Is there a gap in a qubit chain with the moves 0001 ↔ 0010 and 0111 ↔ 1011?

Each site of an infinite chain has the states |0⟩, |1⟩, and H = Σhᵢ, where hᵢ acts on 4 consecutive sites as 3P₁ + 2P₂ + (1/2)P₃, with orthogonal projectors on
P₁: |0001⟩ − 2|0010⟩
P₂: 3|0111⟩ − 2|1011⟩
P₃: |0110⟩
Bound Δ, the infimum of the positive spectrum over all finite defects and domain walls between zero-energy states.

All bounds are rounded outwards (lower ones down, upper ones up). The percentage width comes from the printed bounds, as does the percentage after “at least”, which is rounded down.

The moves conserve the count N(1). Up to period 3, the repeating patterns on which no term acts are 0, 1 and 01.

Upper bounds. H maps a finite defect in such patterns only to other shapes and positions of it, and any positive level among these is at least Δ (z is the Bloch phase per step, tried at ±1). A search of hundreds of defects for low levels gave these examples:
- …000 1 000… only hops, in steps of 1. On it 5H = 15 − 6z − 6z⁻¹. At z = 1 this is 3/5.
- …111 0 0101… and …111 0001 1010… form a closed class, which stays in place. On it 10H = [[24,−12], [−12,11]]. Here the lowest level is (35 − √745)/20 ≤ 0.3853.
- …111 0 111… only hops, in steps of 1. On it 13H = 26 − 12z − 12z⁻¹. At z = 1 this is 2/13.

On 5 sites, h₁+h₂ splits the strings on which it acts into connected classes:
00001 00010 00100: [[3,−6,0], [−6,15,−6], [0,−6,12]]/5, eigenvalues 0, 9/5, 21/5
00011 00101 (and 1 more with this spectrum): [[3,−6], [−6,12]]/5, eigenvalues 0, 3
00110 (and 2 more with this spectrum): 1/2
00111 01011: [[18,−12], [−12,8]]/13, eigenvalues 0, 2
01110 10110: [[36,−24], [−24,29]]/26, characteristic polynomial 26x² − 65x + 18, eigenvalues (65 − √2353)/52, (65 + √2353)/52
01111 10111 11011: [[18,−12,0], [−12,26,−12], [0,−12,8]]/13, eigenvalues 0, 14/13, 38/13

On 7 sites, h₁+h₂+h₃+h₄ has these lowest classes:
0000011 0000101 0000110 0001001 0001010 0010001 0010010: [[6,−12,0,0,0,0,0], [−12,30,0,−12,0,0,0], [0,0,11,0,−12,0,0], [0,−12,0,30,0,−12,0], [0,0,−12,0,30,0,−12], [0,0,0,−12,0,30,−12], [0,0,0,0,−12,−12,48]]/10, eigenvalues 0.00246, 0.436, 1.37, 2.69, …
0000111 0001011 0010011: [[129,−138,0], [−138,235,−78], [0,−78,156]]/65, characteristic polynomial 325x³ − 2600x² + 4767x − 1152, eigenvalues 0.284, 2.31, 5.41
0011111 0101111 0110111 0111011 1001111 1010111 1011011: [[36,−24,0,0,0,0,0], [−24,52,−24,0,0,0,0], [0,−24,65,−24,0,0,0], [0,0,−24,52,0,0,−24], [0,0,0,0,36,−24,0], [0,0,0,0,−24,52,−24], [0,0,0,−24,0,−24,45]]/26, eigenvalues 0.216, 0.519, 1.00, 1.78, …
0111100 1011100 1101100 (and 1 more with this spectrum): [[36,−24,0], [−24,52,−24], [0,−24,29]]/26, characteristic polynomial 338x³ − 1521x² + 1636x − 324, eigenvalues 0.255, 1.26, 2.99
0111110 1011110 1101110 1110110: [[36,−24,0,0], [−24,52,−24,0], [0,−24,52,−24], [0,0,−24,29]]/26, characteristic polynomial 4394x⁴ − 28561x³ + 57070x² − 37388x + 5832, eigenvalues 0.225, 0.845, 2.10, 3.33

Lower bounds. Let εₘ be the least nonzero level of m consecutive terms with open ends. Terms more than 3 apart commute, so their products are ≥ 0, and ‖h‖ ≤ 3. Squaring the block and adding its translates, as Knabe did, then gives Δ ≥ (mεₘ − 3² × 3)/(m − 3), which no length below makes positive. More flexibly, a semidefinite program makes Σᵢⱼhᵢhⱼ/(m − |i − j|) − γΣhᵢ/m + Y⊗1 − 1⊗Y ≥ 0 on the block, where Y acts on the excited states of m − 1 terms, within each class of strings that they connect. Over all translates Y cancels and only distant products are missing, so H² ≥ γH and Δ ≥ γ.
m | largest matrix | εₘ ≥ | in the class of | unknowns in Y | γ | seconds
4 | 7 | 0.00246 | 0000011 | 55 | fails (≈ −2.7) | 0.07
5 | 12 | 0.00246 | 10000011 | 184 | 0.153846 | 0.5
6 | 18 | 0.00246 | 010000011 | – | not run | 0.07
7 | 30 | 0.00246 | 1010000011 | – | not run | 0.2
8 | 55 | 0.00246 | 01010000011 | – | not run | 0.3
9 | 88 | 0.00246 | 101010000011 | – | not run | 0.6

What mattered at m = 5. Each version of that inequality is limited by a worst block state (uncertified), whose products at distance 0, 1, … add up to about the best γ, in units of its energy. With Y = 0 it has ≈0, 50, 2, ≈0, 48% of its energy on successive terms, whereas Y forces equal shares.
version | % of its energy in the leading parts of h | products by distance | γ
Y = 0 | P₁: 100, the rest: <1 | 2.998, −0.341, −0.008, −6.529, ≈0 | none
no products beyond distance 3 | P₂: 76, P₃: 24 | 1.6381, −0.8364, −0.1982, −0.5921 | 0.0114
full | P₂: 100 | 2.000, −1.846, ≈0, ≈0, ≈0 | 0.153846

So 0.153846 ≤ Δ ≤ 2/13, a width of under 0.001% of the upper bound. The level ε₉ ≤ 0.00247, with ≈0, ≈0, ≈0, ≈0, ≈0, 43, 11, <1, 46% of its energy on successive terms (averaged over its degenerate states), lies at least 98% below Δ: the ends put it inside the bulk gap.